The order of the low levels of two electrons on six charges 3/4 (centred trigonal bipyramid, R = 2.5 bohr)

Two electrons move in the continuum around fixed point charges: X(2) and X(3) are the poles of a trigonal bipyramid and X(4), X(5) and X(6) its equator, all at a distance R from X(1) at its centre, where R = 2.5. In atomic units Ĥ = h₁ + h₂ + 1/r₁₂, with h = −∇²/2 − (3/4)/r_X(1) − (3/4)/r_X(2) − (3/4)/r_X(3) − (3/4)/r_X(4) − (3/4)/r_X(5) − (3/4)/r_X(6). Energies omit the Coulomb energy among the centres, 5·(9/16)/2.5 + 6·(9/16)/3.536 + 3·(9/16)/4.33 + (9/16)/5 ≈ 2.582. The point group is D3h, with X(1) at (0, 0, 0), X(2) at (0, 0, 2.50) and X(4) at (2.50, 0, 0) and the others placed by symmetry. Levels are numbered 1¹A₁′, 2¹A₁′, … in each sector. How much of their order can be proved?

Bounds are rounded outwards (lower ones down, upper ones up). Gaps come from the printed numbers.

The states of h below −0.49 are counted by the eigenvalues above 1 of its Birman–Schwinger kernel. Expanding that in 1224 Sturmians, with a bound on the rest, shows that eigenvalue number 27 is at most 0.96, so there are only 26: 6×a₁′ + 3×a₂″ + 5×e′ + 3×e″ + a₂′. Gaussian orbitals |i⟩ approximate those, and a₂″ + e′ + e″ more allow for correlation. Bounds on their residuals prove h ≥ Σ eᵢ|i⟩⟨i| − 0.49(1 − P), where P projects on all 31. These are the main ones used below, with their radius about the centre of charge, their mean inverse distance from each kind of centre (which shows where they sit) and their e:

orbital | √⟨r²⟩ | ⟨1/r_X(1)⟩ | ⟨1/r_X(2)⟩ | ⟨1/r_X(4)⟩ | e
1a₁′ | 1.79 | 0.87 | 0.41 | 0.40 | −1.7530
1a₂″ | 2.64 | 0.45 | 0.56 | 0.31 | −1.3427
1e′ | 2.67 | 0.45 | 0.31 | 0.46 | −1.3047
2a₁′ | 3.04 | 0.41 | 0.56 | 0.31 | −1.1027
3a₁′ | 3.1 | 0.59 | 0.29 | 0.40 | −1.0619
2e′ | 3.3 | 0.36 | 0.27 | 0.35 | −0.8965
1e″ | 3.6 | 0.33 | 0.31 | 0.29 | −0.8572

Without repulsion a configuration has its bare energy, the sum of its e. A state with an electron outside P is only known to lie above −1.7530 − 0.49 = −2.2430, a ceiling on every bound from these orbitals. Bazley's projection restores part of the repulsion: by Cauchy–Schwarz, 1/r₁₂ is at least the operator that is (Q r₁₂ Q)⁻¹ on a set Q of configurations and 0 elsewhere, so that replacement lowers every level. Here Q holds all 961 products, and the true Ĥ in the same space gives upper bounds (40 s). Each gap is relative to the level's distance below the one-electron ion at −1.753.

level | leading configuration (uncertified) | its bare energy | lower | upper | gap
1¹A₁′ | (1a₁′)² 90% | −1.7530 − 1.7530 = −3.5060 | −3.038 | −3.018 | 1.6%
1³A₂″ | 1a₁′ 1a₂″ 97% | −1.7530 − 1.3427 = −3.0957 | −2.779 | −2.771 | 0.79%
1³E′ | 1a₁′ 1e′ 97% | −1.7530 − 1.3047 = −3.0577 | −2.739 | −2.730 | 0.92%
1¹A₂″ | 1a₁′ 1a₂″ 92% | −1.7530 − 1.3427 = −3.0957 | −2.683 | −2.662 | 2.3%
1¹E′ | 1a₁′ 1e′ 90% | −1.7530 − 1.3047 = −3.0577 | −2.662 | −2.641 | 2.4%
2¹A₁′ | 1a₁′ 2a₁′ 72% | −1.7530 − 1.1027 = −2.8557 | −2.549 | −2.537 | 1.5%
1³A₁′ | 1a₁′ 2a₁′ 97% | −1.7530 − 1.1027 = −2.8557 | −2.545 | −2.531 | 1.8%
2³A₁′ | 1a₁′ 3a₁′ 96% | −1.7530 − 1.0619 = −2.8149 | −2.512 | −2.496 | 2.2%
3¹A₁′ | 1a₁′ 3a₁′ 64% | −1.7530 − 1.0619 = −2.8149 | −2.440 | −2.392 | 7.5%
1¹E″ | 1a₂″ 1e′ 59% | −1.3427 − 1.3047 = −2.6474 | −2.380 | −2.375 | 0.80%
2¹E′ | 1a₁′ 2e′ 68% | −1.7530 − 0.8965 = −2.6495 | −2.370 | −2.361 | 1.5%
2³E′ | 1a₁′ 2e′ 94% | −1.7530 − 0.8965 = −2.6495 | −2.361 | −2.350 | 1.8%
1³E″ | 1a₂″ 1e′ 96% | −1.3427 − 1.3047 = −2.6474 | −2.353 | −2.345 | 1.4%
1³A₂′ | (1e′)² 97% | −1.3047 − 1.3047 = −2.6094 | −2.337 | −2.330 | 1.2%
2³E″ | 1a₁′ 1e″ 93% | −1.7530 − 0.8572 = −2.6102 | −2.332 | −2.325 | 1.2%
4¹A₁′ | (1a₂″)² 69% | −1.3427 − 1.3427 = −2.6854 | −2.311 | −2.286 | 4.7%
2¹E″ | 1a₁′ 1e″ 51% | −1.7530 − 0.8572 = −2.6102 | −2.286 | −2.273 | 2.5%
3¹E′ | (1e′)² 57% | −1.3047 − 1.3047 = −2.6094 | −2.272 | −2.255 | 3.4%

The same calculation puts every other level at −2.250 or above, so exactly 5·1 + 5·2 + 4·3 + 4·6 = 51 states lie lower, counting each level's spin and spatial degeneracy. The proved order is 1¹A₁′ < 1³A₂″ < 1³E′ < {1¹A₂″, 1¹E′} < {2¹A₁′, 1³A₁′} < 2³A₁′ < 3¹A₁′ < 1¹E″ < {2¹E′, 2³E′, 1³E″} < {1³A₂′, 2³E″} < {4¹A₁′, 2¹E″} < 3¹E′, with chains of overlapping enclosures in braces. Within braces, 2¹E′ lies below 1³E″. Repulsion puts 1³A₂′ below 4¹A₁′, although (1e′)² starts 0.0760 above (1a₂″)².

Separate Temple–Lehmann bounds with correlated Gaussians narrow 1¹A₁′ to [−3.023259, −3.022833], 1³A₂″ to [−2.773327, −2.773064], 1³E′ to [−2.732822, −2.732182], 1³A₁′ to [−2.5361, −2.5349] and 2³A₁′ to [−2.50188, −2.50102]. That sharpens the order to 1¹A₁′ < 1³A₂″ < 1³E′ < {1¹A₂″, 1¹E′} < 2¹A₁′ < 1³A₁′ < 2³A₁′ < 3¹A₁′ < 1¹E″ < {2¹E′, 2³E′, 1³E″} < {1³A₂′, 2³E″} < {4¹A₁′, 2¹E″} < 3¹E′. Within braces, 2¹E′ lies below 1³E″.

Where one configuration makes up at least half of both a triplet and a singlet of the same symmetry, the best of these enclosures test Hund's rule. The means are those of the pure configuration in each spin:

configuration | levels | ⟨r₁₂⟩ | ⟨1/r₁₂⟩ | singlet − triplet | lower level
1a₁′ 1a₂″ | 1³A₂″, 1¹A₂″ | 3.34, 2.58 | 0.342, 0.493 | [0.090064, 0.111327] | triplet
1a₁′ 1e′ | 1³E′, 1¹E′ | 3.31, 2.67 | 0.344, 0.478 | [0.070182, 0.091822] | triplet
1a₁′ 2a₁′ | 1³A₁′, 2¹A₁′ | 3.35, 3.24 | 0.338, 0.407 | [−0.0141, −0.0009] | singlet
1a₁′ 3a₁′ | 2³A₁′, 3¹A₁′ | 3.41, 3.22 | 0.334, 0.470 | [0.06102, 0.10988] | triplet
1a₁′ 2e′ | 2³E′, 2¹E′ | 3.60, 3.51 | 0.320, 0.357 | [−0.020, 0.000] | undecided
1a₂″ 1e′ | 1³E″, 1¹E″ | 3.57, 3.53 | 0.316, 0.341 | [−0.035, −0.022] | singlet
1a₁′ 1e″ | 2³E″, 2¹E″ | 3.76, 3.71 | 0.306, 0.333 | [0.039, 0.059] | triplet